Error bounds on the N1–C2 π bond order in pyrimidinium

Pyrimidinium, C₄H₅N₂⁺, is the planar ring NH–CH–N–CH–CH–CH, numbered 1 to 6 in that order. The ring atoms lie on a circle in the yz plane, with z pointing from its centre to N1 and numbers increasing from +z towards +y, and outside bonds are radial. It has N1–C2 = 1.35, C2–N3 = 1.31, N3–C4 = 1.34, C4–C5 = 1.41, C5–C6 = 1.39, C6–N1 = 1.35, N–H = 1.01 and C–H = 1.09 Å. Ĥ is the Coulomb Hamiltonian of 6 π electrons (36 more are frozen) in 6 orbitals: π₁² π₂² π₃² of Hartree–Fock (RHF) in cc-pVDZ, and the 3 virtual π combinations closest to the STO-3G space. Its rounded integrals define a finite-basis problem, not the continuum one. Energies are in mEh, with totals counted from E(RHF) = −263.070 Eh. The Fock levels are π₁ −823 (46% on N1), π₂ −659 (41% on N3), π₃ −588 (43% on C5), π₄ −62 (39% on C4), π₅ −4 (32% on C2) and π₆ 200 (25% on C4). Percentages are uncertified weights of orbitals on atoms and, below, of vectors in excitations i → a of the RHF determinant (only the largest are listed).

ψ is the lowest of 175 ¹A′ states (in Cs), and A is the N1–C2 π bond order, ½(u†v + v†u) summed over spin, for their atomic p_x orbitals u and v. Operators are projected on these states. Atomic orbitals are the valence STO-3G functions, projected on the active orbitals and Löwdin-orthogonalized. Enclose ⟨A⟩ in ψ from the means E, a and standard deviations σ, Δ of Ĥ, A in trial states φ: the normalized Møller–Plesset wavefunctions through a given order. A sharp floor under the second level may be used. Bounds are rounded outwards. Widths are taken from the printed bounds; other table entries, intermediate steps and diagnostics use unrounded values.

As an exception, ratios quoted in the text come from the printed numbers. Bounds on sin θ are rounded up, and the worst-case cos θ down.

The one-electron matrix of A has the rounded eigenvalues −0.5, 0 (×4), 0.5. Filling the unrounded ones from either end with 3 pairs gives A₋ = −1 ≤ A ≤ A₊ = 1. Shell by shell, RHF gives 2×0.2992 (π₁) − 2×0.0801 (π₂) + 2×0.0733 (π₃) ≈ 0.585. The determinant's Δ² = 2×0.179² (π₁ → π₅) + 2×0.145² (π₂ → π₅) + 2×0.131² (π₂ → π₄) + 2×0.113² (π₂ → π₆) + 2×0.0673² (π₁ → π₆) + 2×0.0586² (π₃ → π₄) + … ≈ 0.434², and its σ² = 231² is 14% π₂ π₃ → π₄ π₅, 11% π₃² → π₅² and 9.1% π₂² → π₄². The second ¹A′ level (54% π₃ → π₄), rounded down, is β = 180. A verified Cholesky factorization of Ĥ − β plus a rank-one term proves that only ψ lies below it (this step needs the whole matrix, and is not timed below).

Write ψ = φ cos θ + χ sin θ, with χ ⊥ φ. Any admixture of levels above β adds to the spread of φ's energy, so (Temple, Eckart) tan θ ≤ σ/(β − E), which for order 1 is 97.23/(180 + 51.2): at worst, sin θ = 0.3877 and cos θ = 0.9217. If B ⪰ 0 has mean b in φ, Cauchy–Schwarz gives ⟨B⟩ ≥ ⟨ψ|B|φ⟩²/b ≥ (b cos θ − Δ sin θ)²/b for a positive bracket (Weinhold). Here a = 0.576 and Δ = 0.4438. For B = A + 1 the bracket is 1.576×0.9217 − 0.4438×0.3877 = 1.281, so ⟨A⟩ ≥ −1 + 1.281²/1.576 ≈ 0.04. For B = 1 − A the bracket is 0.424×0.9217 − 0.4438×0.3877 = 0.219, so ⟨A⟩ ≤ 1 − 0.219²/0.424 ≈ 0.89.

The same steps for each trial state, with the milliseconds taken to find it, give:
φ | dimension | ms | E | σ | a | Δ | sin θ ≤ | lower | upper
RHF | 1 | <0.1 | 0.0 | 231 | 0.585 | 0.434 | 0.789 | −0.75 | A₊
order 1 | 55 | 0.2 | −51.2 | 97.2 | 0.576 | 0.444 | 0.388 | 0.04 | 0.89
order 2 | 165 | 0.3 | −60.8 | 52.6 | 0.575 | 0.453 | 0.214 | 0.32 | 0.77
order 3 | 175 | 0.4 | −63.6 | 30.6 | 0.575 | 0.460 | 0.125 | 0.43 | 0.69
order 4 | 175 | 0.5 | −64.6 | 18.1 | 0.575 | 0.465 | 0.0740 | 0.49 | 0.65
order 6 | 175 | 0.6 | −65.0 | 6.21 | 0.575 | 0.470 | 0.0254 | 0.550 | 0.599
order 8 | 175 | 0.8 | −65.1 | 1.94 | 0.575 | 0.472 | 0.00793 | 0.567 | 0.583

The RHF value, 0.5848, is first excluded by order 8, and that proves that correlation in this space lowers ⟨A⟩ by 0.001 to 0.018. The width at order 8 is 160% of 0.00998, the distance from RHF's 0.58476 to the uncertified true 0.57478.

Diagonalization (uncertified) gives E₀ = −65.06 and ⟨A⟩ = 0.5748, and locates the slack. For some of the trial states, the table compares the bound on sin θ that an exact E₀ would allow with the true value, and then shows what the error χ is made of and how much it changes ⟨A⟩:
φ | E − E₀ | Eckart's √((E − E₀)/(β − E₀)) | true sin θ | χ | unsigned cosine of χ and (A − a)φ | linear term, sin 2θ ⟨χ, Aφ⟩ | ⟨A⟩ − a
order 1 | 14 | 0.24 | 0.15 | 70% doubles | 0.053 | 0.0071 | −0.0013
order 2 | 4.3 | 0.14 | 0.089 | 60% doubles | 0.034 | 0.0028 | −0.00033
order 3 | 1.4 | 0.077 | 0.052 | 55% doubles | 0.020 | 0.00097 | −0.00015
order 4 | 0.48 | 0.045 | 0.030 | 51% doubles | 0.0087 | 0.00024 | −0.00015
order 6 | 0.050 | 0.015 | 0.0094 | 47% doubles | 0.0070 | −6.2×10⁻⁵ | −0.00010

At order 2, the bound on sin θ is 2.4 times the truth: it allows for an error only 245 above E₀, while the root-mean-square excitation is 592. For order 2, (A − a)φ is 87% singles and χ mainly doubles, and taking the two as parallel overstates the linear term 29-fold.

With order 8's sin θ ≤ 0.00793, the same quantity at some other places is bounded too:
place | range | RHF | a | Δ | lower | upper
C2–N3 | [−1, 1] | 0.703 | 0.657 | 0.455 | 0.649 | 0.664
N3–C4 | [−1, 1] | 0.628 | 0.606 | 0.466 | 0.598 | 0.614
C4–C5 | [−1, 1] | 0.624 | 0.600 | 0.453 | 0.593 | 0.608
C5–C6 | [−1, 1] | 0.713 | 0.667 | 0.437 | 0.659 | 0.674
C6–N1 | [−1, 1] | 0.569 | 0.565 | 0.468 | 0.557 | 0.573

This proves the order {C6–N1, N1–C2} < {C4–C5, N3–C4} < {C2–N3, C5–C6}.